The anatomy of a DQG certificate for doublet AlB⁺ at 3.9 Å, (5e, 8o)

The bond is stretched from 2.31 to 3.9 Å. H is the Coulomb Hamiltonian of 5 electrons in the 8 natural orbitals of a ²A₁ CASSCF/def2-TZVP solution, with 6 inner orbitals (4 a₁, 1 b₁, 1 b₂) kept full. This finite model is defined by its integrals in double precision, and its lower bounds say nothing about the continuum.

Orbitals (C2v labels; main atomic weights):
1 (a₁): σ; B 2s 75%, Al 3s 24%
2 (a₁): σ*; Al 3s 76%, B 2s 24%
3 (a₁): B 2pσ
4 (b₁), 5 (b₂): B 2pπ
6 (b₁), 7 (b₂): Al 3pπ
8 (a₁): Al 3pσ

The determinant Φ with occupations |22100000⟩ and unpaired spins up lies at −266.2080 hartree. E is H's lowest doublet eigenvalue, in millihartree (mEh) from there, and −E will be called the correlation energy. Which spin and symmetry blocks of the D, Q and G conditions carry the lower bound, and which squares hold its slack?

Energy bounds are rounded outwards (lower ones down, upper ones up). The gaps and percentages that follow come from the printed numbers, except the channels' shares in Φ and Ψ, which are rounded to add up to 100%.

⟨H⟩ is linear in the one- and two-electron density matrices (the moments), so its minimum under conditions that every state obeys is a lower bound, here certified in interval arithmetic. The minimizing moments are called the optimum. With annihilators a, occupations n = a†a and their total N, ⟨B†B⟩ ≥ 0 for any linear combination B of monomials aa (D), a†a† (Q) or a†a (G). For aaa (T1) or a†aa (T2), the three-electron terms cancel in ⟨B†B + BB†⟩ ≥ 0. T2′ is ⟨B†B + CC†⟩ ≥ 0, where C is of type a†aa and B adds single annihilators to it. The moments are averaged over the doublet (Φ's and Ψ's below, too), and obey the sum rules ⟨S²⟩ = 3/4 and ⟨X(N − 5)⟩ = 0 for X = 1 or a†a. So the 5 electrons form 4 singlet and 6 triplet pairs, and the 11 holes 35/2 and 75/2. The singlet operators are P(p,q) = (a_p↑a_q↓ + a_q↑a_p↓)/√2, P(p,p) = a_p↑a_p↓ and C(p,q) = (a†_p↑a_q↑ + a†_p↓a_q↓)/√2, and the triplets are represented by R(p,q) = a_p↑a_q↑ and M(p,q) = a†_p↑a_q↓. Each condition thus splits into a singlet and a triplet channel, which are matrices with a row for each operator.

Full CI (264 ²A₁ functions) gives a state Ψ with the leading weights |22100000⟩ 0.887, |02120000⟩ 0.014, |02102000⟩ 0.014, |20100200⟩ 0.012, |20100020⟩ 0.012, |20100002⟩ 0.0094 and occupations 1.893, 1.879, 0.998, 0.056, 0.056, 0.042, 0.042, 0.035. Ψ proves E ≤ −72.556 and is numerically exact, so a lower bound's gap to that is its own slack. DQG gives E ≥ −87.99 in 0.4 s, a gap of 15.434 mEh, or 21% of the correlation energy.

The multipliers found write H − L = Σ w B†B, with L the bound and w ≥ 0 in mEh, up to the sum rules and the spin average. So in Φ the squares add up to −L = 87.99 mEh. These are the largest, with the leading terms of each normalized B (all such details are uncertified).
block | terms of B that annihilate Φ | its other terms | w | ⟨B†B⟩ in Φ | product
Q singlet A₁ | 0.65 P†(1,1) + 0.65 P†(1,2) + 0.27 P†(3,3) + … | 0.17 P†(4,4) + 0.17 P†(5,5) − 0.10 P†(3,8) − 0.03 P†(6,6) − 0.03 P†(7,7) + … | 262 | 0.067 | 17.6
Q singlet A₁ | 0.76 P†(2,2) − 0.47 P†(1,2) + 0.36 P†(1,1) + … | 0.15 P†(8,8) + 0.14 P†(6,6) + 0.14 P†(7,7) + 0.04 P†(3,8) + 0.03 P†(4,4) + … | 256 | 0.065 | 16.6
D singlet A₁ | 0.61 P(4,4) + 0.61 P(5,5) + 0.20 P(3,3) + … | 0.22 P(1,2) + 0.18 P(1,1) + 0.07 P(1,3) + 0.06 P(2,3) + … | 112 | 0.084 | 9.41
D singlet A₁ | 0.67 P(8,8) + 0.40 P(6,6) + 0.40 P(7,7) + … | 0.21 P(2,2) + 0.13 P(1,1) − 0.08 P(1,2) − 0.04 P(2,3) + … | 127 | 0.068 | 8.64
That is 59% of the sum.

In Ψ they add up to the gap, and the bound would be exact if every B annihilated Ψ. These are the largest there.
block | terms of B that annihilate Φ | its other terms | w | ⟨B†B⟩ in Ψ | product
G singlet A₁ | 0.77 C(1,3) − 0.54 C(2,8) + 0.26 C(2,3) + … | −0.12 C(8,2) + 0.10 C(3,1) − 0.05 C(8,3) + 0.04 C(2,2) − 0.03 C(1,1) + … | 152 | 0.022 | 3.34
G singlet A₁ | 0.38 C(6,6) + 0.38 C(7,7) − 0.33 C(1,2) + … | 0.25 C(2,2) − 0.21 C(3,3) − 0.16 C(1,1) + … | 1102 | 0.0019 | 2.09
Q singlet A₁ | 0.65 P†(1,1) + 0.65 P†(1,2) + 0.27 P†(3,3) + … | 0.17 P†(4,4) + 0.17 P†(5,5) − 0.10 P†(3,8) − 0.03 P†(6,6) − 0.03 P†(7,7) + … | 262 | 0.0069 | 1.81
Q singlet A₁ | 0.76 P†(2,2) − 0.47 P†(1,2) + 0.36 P†(1,1) + … | 0.15 P†(8,8) + 0.14 P†(6,6) + 0.14 P†(7,7) + 0.04 P†(3,8) + 0.03 P†(4,4) + … | 256 | 0.0057 | 1.46
That is 56% of the sum.

Each channel's share of those two sums, over all its squares before rounding, and the bound without it:
channel | rows | in Φ | in Ψ | E ≥ without it | factor on the gap
D singlet | 36 | 22% | 15% | −126.1 | ×3.47
D triplet | 28 | < 1% | 5% | −89.53 | ×1.10
Q singlet | 36 | 39% | 24% | −98.2 | ×1.66
Q triplet | 28 | < 1% | < 1% | −87.99 | ×1.00
G singlet | 64 | 37% | 49% | −548 | ×30.8
G triplet | 64 | 2% | 7% | −132.3 | ×3.87

Without the G singlet, the optimum violates G, for example on orbitals 1 [σ] and 2 [σ*]. Take B₁ = a†₁↑a₂↑ and B₂ = a†₁↓a₂↓.
rounded mean of | Ψ | optimum
B₁†B₁ = (1−n₁↑)n₂↑ = n₂↑ − n₁↑n₂↑ | 0.050 | −0.067
B₂†B₂ = (1−n₁↓)n₂↓ = n₂↓ − n₁↓n₂↓ | 0.050 | −0.067
B₁†B₂ = a†₂↑a₁↑a†₁↓a₂↓ = −a†₁↓a†₂↑a₂↓a₁↑ | 0.019 | −0.190
The last column's −0.067 for B₁ is already impossible, and the cross term makes it worse. For B = B₁ + B₂, ⟨B†B⟩ = −0.067 − 0.067 − 2×0.190 = −0.514, against 0.138 in Ψ.

Without the G triplet, the optimum violates G, for example on orbital 1 [σ]. For B = a†₁↑a₁↓, B†B = (1−n₁↑)n₁↓ = n₁↓ − n₁↑n₁↓ has the mean 0.020 in Ψ, but −0.144 in that optimum.

Without the D singlet, the optimum violates D, for example on orbital 4 [B 2pπ]. For B = a₄↓a₄↑, B†B = n₄↑n₄↓ has the mean 0.028 in Ψ, but −0.067 in that optimum.

Without the Q singlet, the optimum violates Q, for example on orbitals 1 [σ] and 3 [B 2pσ]. Take B₁ = a†₃↑a†₃↓ and B₂ = a†₁↑a†₁↓.
rounded mean of | Ψ | optimum
B₁†B₁ = (1−n₃↑)(1−n₃↓) = 1 − n₃↑ − n₃↓ + n₃↑n₃↓ | 0.004 | 0.113
B₂†B₂ = (1−n₁↑)(1−n₁↓) = 1 − n₁↑ − n₁↓ + n₁↑n₁↓ | 0.033 | 0.049
B₁†B₂ = a₃↓a₃↑a†₁↑a†₁↓ = a†₁↑a†₁↓a₃↓a₃↑ | 0.000 | −0.095
In the last column the cross term's size exceeds the Cauchy–Schwarz limit √(0.113×0.049) = 0.074. For B = B₁ + B₂, ⟨B†B⟩ = 0.113 + 0.049 − 2×0.095 = −0.028, against 0.037 in Ψ.

Without the D triplet, the optimum violates D, for example on orbitals 3 [B 2pσ] and 8 [Al 3pσ]. For B = a₈↑a₃↑, B†B = n₃↑n₈↑ has the mean 0.009 in Ψ, but −0.035 in that optimum.

Dropping a single symmetry block of G gives these lower bounds, and factors on the gap.
symmetry | rows | singlet | triplet
A₁ | 24 | −543 (×30.5) | −132.3 (×3.87)
A₂ | 8 | −88.11 (×1.01) | −87.99 (×1.00)
B₁ | 16 | −100.0 (×1.78) | −88.00 (×1.00)
B₂ | 16 | −100.0 (×1.78) | −88.00 (×1.00)

Adding three-index channels to DQG, one at a time:
added | rows | E ≥ | gap closed | seconds
T1 doublet | 168 | −85.99 | 13% | 0.6
T1 quartet | 56 | −87.99 | 0% | 0.4
T2′ doublet | 520 | −73.441 | 94% | 3.0
T2′ quartet | 224 | −86.34 | 11% | 0.7
all four | 968 | −73.434 | 94% | 3.9